Glauber dynamics of a lattice gas on the Shastry–Sutherland lattice

Every site of the Shastry–Sutherland lattice (each site has 4 axial bonds and 1 diagonal bond) has a particle (●) or none (○). A configuration's weight has a factor 1/3 per axial bond with both ends occupied, 0 per diagonal bond with both ends occupied and 1/4 per particle. At rate 1 each site is redrawn given the rest. Bound the generator's least nonzero decay rate Δ, for all large periodic systems whose sides are multiples of 6 cells.

All bounds and ranges are rounded outwards (lower limits down, upper ones up). The percentage width comes from the printed bounds.

Dobrushin's bound. A one-site difference between two coupled copies heals at rate 1. It spreads to a neighbour no faster than its influence, the total variation by which it changes that neighbour's law. So Δ ≥ 1 − Σ influence. Throughout, outside neighbours are treated as independent, even if shared or adjacent, which only adds cases. A site's law, as one neighbour (the partner) changes, with one row for each value of its odds:
other neighbours | odds ●:○ without the partner | P(●) if the partner is ●, ○ | influence
axial bond:
axial ●●●, diagonal ● | 0:1 | 0, 0 | 0
axial ●●●, diagonal ○ | 1:108 | 1/325, 1/109 | 216/35425
axial ●●○, diagonal ○ | 1:36 | 1/109, 1/37 | 72/4033
axial ●○○, diagonal ○ | 1:12 | 1/37, 1/13 | 24/481
axial ○○○, diagonal ○ | 1:4 | 1/13, 1/5 | 8/65
diagonal bond:
axial ●●●● | 1:324 | 0, 1/325 | 1/325
axial ●●●○ | 1:108 | 0, 1/109 | 1/109
axial ●●○○ | 1:36 | 0, 1/37 | 1/37
axial ●○○○ | 1:12 | 0, 1/13 | 1/13
axial ○○○○ | 1:4 | 0, 1/5 | 1/5
Here 1 − (4·8/65 + 1·1/5) gives Δ ≥ 4/13.

Pairs. Minus the generator is a sum H of projectors hₓ = 1 − (conditional average over site x), which commute unless adjacent, so H² ≥ H + Σ{h,h′} over bonds. Also {h,h′} ≥ −c(h + h′), with c the two sites' maximal correlation given the rest. The largest distinct values:
bond | their odds without each other | joint weights | c²
axial | 1:4, 1:4 | [[1,12], [12,48]] | 96²/(13·60·13·60) = 64/4225
diagonal | 1:4, 1:4 | [[0,1], [1,4]] | 1²/(1·5·1·5) = 1/25
So the largest c on each bond equals the largest influence, and this gains nothing on Dobrushin.

The coefficient of h may depend on the other sites, which h leaves alone. An exact check shows {h,h′} + ah + a′h′ ≥ 0 with these a, listed by the site's odds without its partner, for partner ●, ○ (a dash where h vanishes):
axial bond: 1:108 → 1, 0.01; 1:36 → 0.2, 0.02; 1:12 → 0.27, 0.05; 1:4 → 0.39, 0.1
diagonal bond: 1:324 → –, 0.86; 1:108 → –, 0.01; 1:36 → –, 0.03; 1:12 → –, 0.08; 1:4 → –, 0.21
Over its bonds, a site's a add up to 0.01 + 3·0.2 + 0.01 = 0.62 amid axial ●●●○, diagonal ○; 2·0.02 + 2·0.27 + 0.03 = 0.61 amid axial ●●○○, diagonal ○; 3·0.05 + 0.39 + 0.08 = 0.62 amid axial ●○○○, diagonal ○; 4·0.1 + 0.21 = 0.61 amid axial ○○○○, diagonal ○. Leaving out cases in which two neighbours exclude each other, the largest possible sum is 0.62, so Δ ≥ 0.38.

Clusters. A semidefinite program shares the products in H² among the bonds and the connected sets of k sites, so that each set's Σb{h,h′} + Σah is ≥ 0 for every boundary. Then Δ ≥ 1 − Σa, summed over the sets that contain a site, amid neighbours that do not exclude each other.
k | shapes | boundary cases | Δ ≥ (each a constant) | Δ ≥ (each a depends on the neighbours) | unknowns in the latter | seconds
2 | 2 | 29 | 0.307 | 0.408 | 13 | 0.04
3 | 3 | 228 | 0.648 | 0.674 | 72 | 0.4
4 | 9 | 1606 | 0.665 | 0.682 | 237 | 9
Without the positive products of non-neighbours, k = 4 gives 0.676.

Upper bound. Δ ≤ ⟨H²⟩/⟨H⟩ for any test function. Take Σεₓuₓ, with u = 1, 0 on ●, ○ and ε having phases in multiples of π/3 whose differences have mean cosine −1/2 on axial bonds and −1/2 on diagonal bonds (averaging over the pattern's symmetric images gives every such bond that mean). With dₓ = hₓuₓ, the ratio is 1 + 2Σ_bonds Re(ε*ε′)⟨dd′⟩/Σ_sites |ε|²⟨d²⟩. Each average lies between its extremes over all boundary conditions of a surrounding patch:
patch | ⟨d²⟩ | ⟨dd′⟩ axial | ⟨dd′⟩ diagonal | Δ ≤
9 sites (0.03 s) | 0.091 to 0.148 | 0.0078 to 0.0168 | 0.0134 to 0.026 | 0.850
14 sites (0.05 s) | 0.091 to 0.125 | 0.0078 to 0.014 | 0.0134 to 0.0238 | 0.822
20 sites (1 s) | 0.095 to 0.106 | 0.008 to 0.0106 | 0.014 to 0.0164 | 0.784
Per cell, the last is 1 + (−8·0.008 − 2·0.014)/(4·0.106). So 0.682 ≤ Δ ≤ 0.784, a width of 13% of the upper bound.